Effective mass along ∇z from the ground state's density, in a rhombohedral lattice with space group R3c

In the infinite continuum, H = −∇² + (∇²√ρ)/√ρ has ground state √ρ, where

ρ = 1 − 0.3 C₁ + 0.2 C₂
C₁ = sin(x − 2z) − sin(y + 2z) − sin(x − y + 2z)
C₂ = [sin(2x − y) − sin(x − 2y) − sin(x + y)] sin 3z

The coordinates are the phases of the reciprocal basis vectors, in which ∇² = ∂x² + ∂x∂y + ∂y² + 0.25∂z². For small k along ∇z the lowest band is φ|k|². Bound φ = m/m*, which is also a mean-field condensate's superfluid fraction at this density.

Bounds are rounded outwards (lower ones down, upper ones up). Percentages come from the printed numbers.

For periodic u, the state √ρ exp(iκ(z + u)) has energy κ²J, where J = ⟨ρ|∇(z + u)|²⟩ is a mean over the cell. The best u is exact to order κ², so φ = min J/0.25. Subdividing the cell proves 0.09 ≤ ρ ≤ 1.91, so φ ≥ 0.09. By Cauchy–Schwarz, any conserved current also gives a lower bound. A uniform one gives φ ≥ 1/⟨1/ρ⟩ ≥ 0.77, and straight streamlines (Leggett) the mean of each line's harmonic mean, φ ≥ 0.79. At fixed z, ρ averages to 1, so no u(z) improves on φ ≤ 1.

Any u has a residual r = ∇·ρ∇(z + u), and correcting it would lower J by exactly ⟨r (−∇·ρ∇)⁻¹ r⟩. Replacing ρ there by its extremes puts the minimum between J − R/0.09 and J − R/1.91, where R = ⟨r (−∇²)⁻¹ r⟩. These eleven waves are needed, with −∇²f = tf:

wave | t | mean square
f₁ = cos(x − 2z) + cos(y + 2z) + cos(x − y + 2z) | 2 | 3/2
f₂ = [sin(2x − y) − sin(x − 2y) − sin(x + y)] cos 3z | 5.25 | 3/4
f₃ = sin(x + 4z) − sin(y − 4z) − sin(x − y − 4z) | 5 | 3/2
f₄ = cos(3x − 2y − z) − cos(3x − y + z) − cos(2x − 3y − z) + cos(2x + y + z) + cos(x − 3y + z) − cos(x + 2y − z) | 7.25 | 3
f₅ = sin(2x − 4z) − sin(2y + 4z) − sin(2x − 2y + 4z) | 8 | 3/2
f₆ = sin 6z | 9 | 1/2
f₇ = [cos(2x − y) + cos(x − 2y) + cos(x + y)] sin 6z | 12 | 3/4
f₈ = cos(3x − 2y + 5z) − cos(3x − y − 5z) − cos(2x − 3y + 5z) + cos(2x + y − 5z) + cos(x − 3y − 5z) − cos(x + 2y + 5z) | 13.25 | 3
f₉ = sin(3x + 6z) − sin(3y − 6z) − sin(3x − 3y − 6z) | 18 | 3/2
f₁₀ = sin(3x − 6z) − sin(3y + 6z) − sin(3x − 3y + 6z) | 18 | 3/2
f₁₁ = [cos(4x − 2y) + cos(2x − 4y) + cos(2x + 2y)] sin 6z | 21 | 3/4

∇z·∇C₁ = −0.5 f₁ and ∇z·∇C₂ = 0.75 f₂. So u = 0 has r = 0.15 f₁ + 0.15 f₂ and R = 0.15²×(3/2)/2 + 0.15²×(3/4)/5.25 ≈ 0.02009, giving 0.107 ≤ φ ≤ 0.958, which gains nothing from below. Next vary u in f₁ and f₂.

−∇·(C₁∇f₁) = −(5/2) f₃ + 2 f₅
−∇·(C₂∇f₁) = (1/2) f₄ − (5/4) f₈
−∇·(C₁∇f₂) = (21/16) f₄ + (33/16) f₈
−∇·(C₂∇f₂) = (27/8) f₆ − 3 f₇ + (9/4) f₉ − (9/4) f₁₀ − (21/8) f₁₁

With coefficients c₁ and c₂, J = 0.25 − 0.45 c₁ − 0.225 c₂ + 3 c₁² + 3.9375 c₂². Near its minimum, u = 0.075 f₁ + 0.029 f₂ has J ≈ 0.2299 and
r = −0.00225 f₂ − 0.05625 f₃ + 0.00391875 f₄ + 0.045 f₅ − 0.019575 f₆ + 0.0174 f₇ + 0.03669375 f₈ − 0.01305 f₉ + 0.01305 f₁₀ + 0.015225 f₁₁.
Then R ≈ 0.001718 (its largest parts being 55% from f₃, 22% from f₅ and 18% from f₈), so 0.843 ≤ φ ≤ 0.917. The best u has the symmetry of ∇z·∇ρ, and all such waves up to a cutoff give:

symmetrized waves in u | J/0.25 ≤ | φ ≥ | φ ≤ | width/(1 − φ) | time
9 with t ≤ 5.25 | 0.916 | 0.874 | 0.914 | 45% | 9 ms
21 with t ≤ 11 | 0.914 | 0.889 | 0.913 | 27% | 0.9 ms
48 with t ≤ 19.25 | 0.9109 | 0.9077 | 0.9108 | 3.5% | 1 ms
107 with t ≤ 32.25 | 0.91053 | 0.91006 | 0.91051 | 0.50% | 10 ms
238 with t ≤ 57 | 0.910462 | 0.910418 | 0.910460 | 0.047% | 14 ms
483 with t ≤ 92 | 0.9104555 | 0.9104513 | 0.9104553 | 0.0045% | 37 ms

So 1.0983515 ≤ m*/m ≤ 1.0983564. Second order in ρ − 1 gives 1 − 0.02009/0.25, which is provably too high, by about 10% of 1 − φ. Along ∇x, φ lies in [0.9530, 0.9532], so that direction is lighter.

Changing the modulation gives:

ρ | second order | certified φ
1 − 0.15 C₁ + 0.1 C₂ | 0.9799 | [0.9794, 0.9795]
1 + 0.2 C₂ | 0.9871 | [0.9868, 0.9869]
1 − 0.3 C₁ | 0.9325 | [0.9253, 0.9254]